The lowest level of charges 5 and 3 in a plane at R = 0.22, by local energies

In atomic units and in the 2D continuum, one electron has h = −∇²/2 − 5/r₁ − 3/r₂, with the two centres fixed 0.22 apart. Bound its lowest energy E.

Final and intermediate bounds are rounded outwards (lower ones down, upper ones up), with their coefficients and those of P rounded in the safe direction. Gaps come from the printed bounds.

1. The united atom. Giving the centres 5/8 and 3/8 of the kinetic energy makes h an average of two atoms of charge 8, whose lowest level here has n = 1/2: E ≥ −8²/(1/2) = −128.

2. Separation. Put ξ = (r₁ + r₂)/0.22, η = (r₂ − r₁)/0.22, x = (1 − η)/2 and ψ = (ξ + c)^σ·e^(βη − pξ)P(x), with σ = 1.76/(2p) − 1/2. Then hψ/ψ + 2p²/0.22² = (GP/P − f)/(2r₁r₂), where y = 1/(ξ + c),
f = σ[2pc + σ − 2(p(c² − 1) + c(σ − 1/2))y + (σ − 1)(c² − 1)y²] and GP = x(1 − x)(4(p² − β²)P + 4βP′ − P″) + (1 − 2x)((β − 0.44)P − (1/2)P′).
By Barta's inequality, P > 0 and GP ≥ P·max f prove that h is at least −2p²/R², with R the distance between the centres. P comes from the power series, and a polynomial is nonnegative on [0, 1] if its coefficients' running sums are.
At p = 1.37, σ = 1.76/2.74 − 1/2 ≈ 0.14234, and c = 1 gives f ≤ 0.411 + 0.102y ≤ 0.462 for 0 < y ≤ 1/2.
With β = 0.5, P = 1 − 0.81x + 1.42x² has GP − 0.462P = 0.003 + 0.02322x + 0.727604x² + 8.661548x³ − 9.240792x⁴, with running sums 0.003, 0.02622, 0.753824, 9.415372, 0.17458.
So E ≥ −2·1.37²/0.22² = −18769/242 ≥ −77.558.
At p = 1.3, σ = 1.76/2.6 − 1/2 ≈ 0.17692, and c = 1 gives f ≤ 0.492 + 0.115y ≤ 0.550 for 0 < y ≤ 1/2.
With β = 0.5, P = 1 − 0.98x + 1.06x² − 0.19x³ + 0.33x⁴ has GP − 0.550P = 0.0002x + 0.0584x² + 0.0063x³ + 1.7211x⁴ + 0.3156x⁵ − 1.9008x⁶, with running sums 0, 0.0002, 0.0586, 0.0649, 1.786, 2.1016, 0.2008.
So E ≥ −2·1.3²/0.22² = −8450/121 ≥ −69.835.
At p = 1.281, σ = 1.76/2.562 − 1/2 ≈ 0.18696, and c = 1.1 gives f ≤ 0.5619 + 0.0282y − 0.0319y² ≤ 0.5682 for 0 < y ≤ 1/2.1.
With β = 0.6, P = 1 − 0.817x + 0.786x² − 0.066x³ + 0.225x⁴ + 0.08x⁵ has GP − 0.5682P = 0.0003 + 0.0015434x + 0.003170252x² − 0.003056868x³ − 0.001040088x⁴ + 2.186382604x⁵ − 1.72855738x⁶ − 0.40990752x⁷, with running sums 0.0003, 0.0018434, 0.005013652, 0.001956784, 0.000916696, 2.1872993, 0.45874192, 0.0488344.
So E ≥ −2·1.281²/0.22² ≥ −67.809.
At p = 1.274, σ = 1.76/2.548 − 1/2 ≈ 0.19074, and c = 1.1 gives f ≤ 0.5710 + 0.0278y − 0.0324y² ≤ 0.5770 for 0 < y ≤ 1/2.1.
With β = 0.6, P = 1 − 0.834x + 0.748x² − 0.097x³ + 0.188x⁴ + 0.053x⁵ + 0.045x⁶ has GP − 0.5770P = 0.000482x + 0.000538464x² + 0.000033928x³ + 0.00214712x⁴ + 0.02884564x⁵ + 0.91421396x⁶ − 0.702818432x⁷ − 0.22735368x⁸, with running sums 0, 0.000482, 0.001020464, 0.001054392, 0.003201512, 0.032047152, 0.946261112, 0.24344268, 0.016089.
So E ≥ −2·1.274²/0.22² ≥ −67.070.

3. The reverse inequality. If GP ≤ fP everywhere, ψ is a trial state with energy at most −2p²/0.22². With c = 1.1, p = 1.262 gives f ≥ 0.58672 + 0.02681y − 0.03326y² ≥ 0.5867.
With β = 0.6, P = 1 − 0.853x + 0.692x² − 0.136x³ + 0.138x⁴ + 0.019x⁵ + 0.02x⁶ + 0.004x⁷ has GP − 0.5867P = −0.0002 − 0.0016489x − 0.001873728x² − 0.00246888x³ − 0.013381528x⁴ + 0.016910524x⁵ − 0.003352544x⁶ − 0.027976224x⁷ − 0.147369216x⁸ − 0.019722304x⁹, with running sums −0.0002, −0.0018489, −0.003722628, −0.006191508, −0.019573036, −0.002662512, −0.006015056, −0.03399128, −0.181360496, −0.2010828.
So E ≤ −2·1.262²/0.22² ≤ −65.811.

Result: −67.070 ≤ E ≤ −65.811. Relative to the trial state's total binding, 65.811, the gaps are 94.5% (united atom), 17.8% (P of degree 2), 6.1% (P of degree 4), 3.0% (P of degree 5) and 1.9% (P of degree 6). Numerical separation gives −66.680 (uncertified), 0.39 above the lower bound and 0.869 below the upper. At p = 1.274, the best functions of ξ and η would have max f ≈ 0.57684 and min GP/P ≈ 0.58496 (uncertified), where the proof has 0.5770 for both.
With the centres' own energy 15/0.22, the total lies between 1.111 and 2.371, at least 51.111 above the separated limit −50.

Second case. One electron has h = −∇²/2 − 5/r₁ − 3/r₂, with the two centres fixed 0.32 apart.

1. The united atom. As in the last case.

2. Separation. Put ξ = (r₁ + r₂)/0.32, η = (r₂ − r₁)/0.32, x = (1 − η)/2 and ψ = (ξ + c)^σ·e^(βη − pξ)P(x), with σ = 2.56/(2p) − 1/2. Then hψ/ψ + 2p²/0.32² = (GP/P − f)/(2r₁r₂), where y = 1/(ξ + c),
f = σ[2pc + σ − 2(p(c² − 1) + c(σ − 1/2))y + (σ − 1)(c² − 1)y²] and GP = x(1 − x)(4(p² − β²)P + 4βP′ − P″) + (1 − 2x)((β − 0.64)P − (1/2)P′).
At p = 2.1, σ = 2.56/4.2 − 1/2 ≈ 0.10952, and c = 1 gives f ≤ 0.48 + 0.09y ≤ 0.53 for 0 < y ≤ 1/2.
With β = 0.8, P = 1 − 0.8x + 3.9x² has GP − 0.53P = 0.03 − 0.004x + 14.789x² + 44.668x³ − 58.812x⁴, with running sums 0.03, 0.026, 14.815, 59.483, 0.671.
So E ≥ −2·2.1²/0.32² = −11025/128 ≥ −86.133.
At p = 1.83, σ = 2.56/3.66 − 1/2 ≈ 0.19945, and c = 1 gives f ≤ 0.770 + 0.120y ≤ 0.83 for 0 < y ≤ 1/2.
With β = 1, P = 1 − 0.94x + 1.47x² + 0.42x³ + 1.31x⁴ has GP − 0.83P = 0.0074x + 0.008436x² + 0.107596x³ + 26.09652x⁴ − 13.541116x⁵ − 12.308236x⁶, with running sums 0, 0.0074, 0.015836, 0.123432, 26.219952, 12.678836, 0.3706.
So E ≥ −2·1.83²/0.32² = −33489/512 ≥ −65.409.
At p = 1.79, σ = 2.56/3.58 − 1/2 ≈ 0.21508, and c = 1 gives f ≤ 0.817 + 0.123y ≤ 0.879 for 0 < y ≤ 1/2.
With β = 1.2, P = 1 − 0.64x + 0.8x² + 0.38x³ + 0.74x⁴ + 0.75x⁵ has GP − 0.879P = 0.001 + 0.02856x − 0.008896x² − 0.004004x³ + 0.075652x⁴ + 24.014254x⁵ − 18.769436x⁶ − 5.2923x⁷, with running sums 0.001, 0.02956, 0.020664, 0.01666, 0.092312, 24.106566, 5.33713, 0.04483.
So E ≥ −2·1.79²/0.32² = −32041/512 ≥ −62.581.
At p = 1.768, σ = 2.56/3.536 − 1/2 ≈ 0.22398, and c = 1.07 gives f ≤ 0.8977 + 0.0176y − 0.0251y² ≤ 0.9008 for 0 < y ≤ 1/2.07.
With β = 1.1, P = 1 − 0.882x + 0.789x² + 0.003x³ + 0.371x⁴ + 0.277x⁵ + 0.268x⁶ has GP − 0.9008P = 0.0002 + 0.0022816x − 0.001174272x² + 0.007565216x³ + 0.003852544x⁴ + 0.002071328x⁵ + 9.535875776x⁶ − 7.390729664x⁷ − 2.053763328x⁸, with running sums 0.0002, 0.0024816, 0.001307328, 0.008872544, 0.012725088, 0.014796416, 9.550672192, 2.159942528, 0.1061792.
So E ≥ −2·1.768²/0.32² ≥ −61.052.

3. The reverse inequality. If GP ≤ fP everywhere, ψ is a trial state with energy at most −2p²/0.32². With c = 1.07, p = 1.752 gives f ≥ 0.91773 + 0.01586y − 0.02571y² ≥ 0.9177.
With β = 1.1, P = 1 − 0.915x + 0.666x² − 0.154x³ + 0.139x⁴ + 0.03x⁵ + 0.031x⁶ + 0.009x⁷ has GP − 0.9177P = −0.0002 − 0.0021885x − 0.00102884x² − 0.008330904x³ + 0.00708658x⁴ − 0.021672312x⁵ + 0.012367556x⁶ − 0.125401284x⁷ − 0.449116352x⁸ − 0.066942144x⁹, with running sums −0.0002, −0.0023885, −0.00341734, −0.011748244, −0.004661664, −0.026333976, −0.01396642, −0.139367704, −0.588484056, −0.6554262.
So E ≤ −2·1.752²/0.32² ≤ −59.951.

Result: −61.052 ≤ E ≤ −59.951. Relative to the trial state's total binding, 59.951, the gaps are 114% (united atom), 43.7% (P of degree 2), 9.1% (P of degree 4), 4.4% (P of degree 5) and 1.8% (P of degree 6). Numerical separation gives −60.335 (uncertified). At p = 1.768, the best functions of ξ and η would have max f ≈ 0.90034 and min GP/P ≈ 0.92296 (uncertified), where the proof has 0.9008 for both.
With the centres' own energy 15/0.32, the total lies between −14.177 and −13.076, at least 35.823 above the separated limit −50.